Matching powers in a factorization for a sextic single well

(a) A particle on the line has H = −d²/dx² + V with V = x⁶/4 + x⁴ + 2x³ − x²/4 + 4x (ħ²/2m = 1). E₀ is its lowest energy. Choose the factorization so as to cancel as much of V as possible. Does it give E₀ exactly?
(b) As in (a), with V = 4x⁶ + 4x⁴ + 8x³ − 19x²/4 + 4x.
(c) As in (a), with V = 9x⁶ + 6x⁴ + 12x³ − 31x²/4 + 4x.

Bounds are rounded outwards (lower ones down, upper ones up). Gaps and percentages come from the rounded numbers as printed.

(a) For real W(x), integrating ‖ψ′ + Wψ‖² by parts gives H = A†A + U, with A = d/dx + W and U = V + W′ − W². As A†A ≥ 0, E₀ ≥ inf U, and a number lies under U if the difference can be written with no negative term. Take W = ax³ + bx² + kx + s, and cancel the coefficients in U of
  x⁶: 1/4 − a² = 0, take a = 1/2
  x⁵: −2ab = −b = 0, so b = 0
  x⁴: −2ak − b² + 1 = 1 − k = 0, so k = 1
  x³: −2as − 2bk + 2 = 2 − s = 0, so s = 2

With W = x³/2 + x + 2,
  W′ = 3x²/2 + 1 and W² = x⁶/4 + x⁴ + 2x³ + x² + 4x + 4
  U = x²/4 − 3
  U + 3 = x²/4 ≥ 0
so E₀ ≥ −3, though not with equality, as U isn't constant.

It pays to cancel less. For W = x³/2 + 39x/40 + 15/8,
  W′ = 3x²/2 + 39/40 and W² = x⁶/4 + 39x⁴/40 + 15x³/8 + 1521x²/1600 + 117x/32 + 225/64
  U = x⁴/40 + x³/8 + 479x²/1600 + 11x/32 − 813/320
  U + 43/16 = (x + 1)²[(1/40)(x + 3/2)² + 9/320] + (1/25)(x + 5/4)² ≥ 0
so E₀ ≥ −43/16 > −2.688.

Upper bound. The mean energy of any trial state is at least E₀. Take ψ = φ = e^(−3(x + 1)²/2), so that ψ′/φ = −3x − 3. Averaging over the normalized φ², x is Gaussian with mean −1 and variance 1/6, so ⟨x⟩ = −1, ⟨x²⟩ = 7/6, ⟨x³⟩ = −3/2, ⟨x⁴⟩ = 25/12 and ⟨x⁶⟩ = 347/72. Then
  kinetic = ⟨9x² + 18x + 9⟩ = 21/2 − 18 + 9 = 3/2
  potential = ⟨x⁶/4 + x⁴ + 2x³ − x²/4 + 4x⟩ = 347/288 + 25/12 − 3 − 7/24 − 4 = −1153/288
and E₀ ≤ 3/2 − 1153/288 = −721/288 < −2.503.

So −2.688 ≤ E₀ ≤ −2.503, a gap of 5.6% of the zero-point energy (3.29). Numerically (uncertified) E₀ ≈ −2.6687. On the same scale the lower bounds −3.000 and −2.688 miss it by 10% and 0.59%, and the upper by 5.0%.

(b) Take W = ax³ + bx² + kx + s, and cancel the coefficients in U of
  x⁶: 4 − a² = 0, take a = 2
  x⁵: −2ab = −4b = 0, so b = 0
  x⁴: −2ak − b² + 4 = 4 − 4k = 0, so k = 1
  x³: −2as − 2bk + 8 = 8 − 4s = 0, so s = 2

With W = 2x³ + x + 2,
  W′ = 6x² + 1 and W² = 4x⁶ + 4x⁴ + 8x³ + x² + 4x + 4
  U = x²/4 − 3
  U + 3 = x²/4 ≥ 0
so E₀ ≥ −3, though not with equality, as U isn't constant.

It pays to cancel less. For W = 2x³ + 29x/30 + 29/15,
  W′ = 6x² + 29/30 and W² = 4x⁶ + 58x⁴/15 + 116x³/15 + 841x²/900 + 841x/225 + 841/225
  U = 2x⁴/15 + 4x³/15 + 71x²/225 + 59x/225 − 1247/450
  U + 43/15 = (2/15)x²(x + 1)² + (41/225)(x + 59/82)² + 1/820 ≥ 0
so E₀ ≥ −43/15 > −2.867.

Upper bound. Take ψ = φ = e^(−3(x + 3/4)²), so that ψ′/φ = −6x − 9/2. Averaging over the normalized φ², x is Gaussian with mean −3/4 and variance 1/12, so ⟨x⟩ = −3/4, ⟨x²⟩ = 31/48, ⟨x³⟩ = −39/64, ⟨x⁴⟩ = 475/768 and ⟨x⁶⟩ = 27941/36864. Then
  kinetic = ⟨36x² + 54x + 81/4⟩ = 93/4 − 81/2 + 81/4 = 3
  potential = ⟨4x⁶ + 4x⁴ + 8x³ − 19x²/4 + 4x⟩ = 27941/9216 + 475/192 − 39/8 − 589/192 − 3 = −50107/9216
and E₀ ≤ 3 − 50107/9216 = −22459/9216 < −2.436.

So −2.867 ≤ E₀ ≤ −2.436, a gap of 7.3% of the zero-point energy (5.94). Numerically (uncertified) E₀ ≈ −2.8370. On the same scale the lower bounds −3.000 and −2.867 miss it by 2.7% and 0.51%, and the upper by 6.8%.

(c) Take W = ax³ + bx² + kx + s, and cancel the coefficients in U of
  x⁶: 9 − a² = 0, take a = 3
  x⁵: −2ab = −6b = 0, so b = 0
  x⁴: −2ak − b² + 6 = 6 − 6k = 0, so k = 1
  x³: −2as − 2bk + 12 = 12 − 6s = 0, so s = 2

With W = 3x³ + x + 2,
  W′ = 9x² + 1 and W² = 9x⁶ + 6x⁴ + 12x³ + x² + 4x + 4
  U = x²/4 − 3
  U + 3 = x²/4 ≥ 0
so E₀ ≥ −3, though not with equality, as U isn't constant.

It pays to cancel less. For W = 3x³ + 39x/40 + 39/20,
  W′ = 9x² + 39/40 and W² = 9x⁶ + 117x⁴/20 + 117x³/10 + 1521x²/1600 + 1521x/400 + 1521/400
  U = 3x⁴/20 + 3x³/10 + 479x²/1600 + 79x/400 − 1131/400
  U + 29/10 = (3/20)x²(x + 1)² + (239/1600)(x + 158/239)² + 69/9560 ≥ 0
so E₀ ≥ −29/10 = −2.9.

Upper bound. Take ψ = φ = e^(−3(x + 2/3)²), so that ψ′/φ = −6x − 4. Averaging over the normalized φ², x is Gaussian with mean −2/3 and variance 1/12, so ⟨x⟩ = −2/3, ⟨x²⟩ = 19/36, ⟨x³⟩ = −25/54, ⟨x⁴⟩ = 571/1296 and ⟨x⁶⟩ = 22501/46656. Then
  kinetic = ⟨36x² + 48x + 16⟩ = 19 − 32 + 16 = 3
  potential = ⟨9x⁶ + 6x⁴ + 12x³ − 31x²/4 + 4x⟩ = 22501/5184 + 571/216 − 50/9 − 589/144 − 8/3 = −27623/5184
and E₀ ≤ 3 − 27623/5184 = −12071/5184 < −2.32.

So −2.90 ≤ E₀ ≤ −2.32, a gap of 8.2% of the zero-point energy (7.05). Numerically (uncertified) E₀ ≈ −2.870. On the same scale the lower bounds −3.00 and −2.90 miss it by 1.8% and 0.43%, and the upper by 7.8%.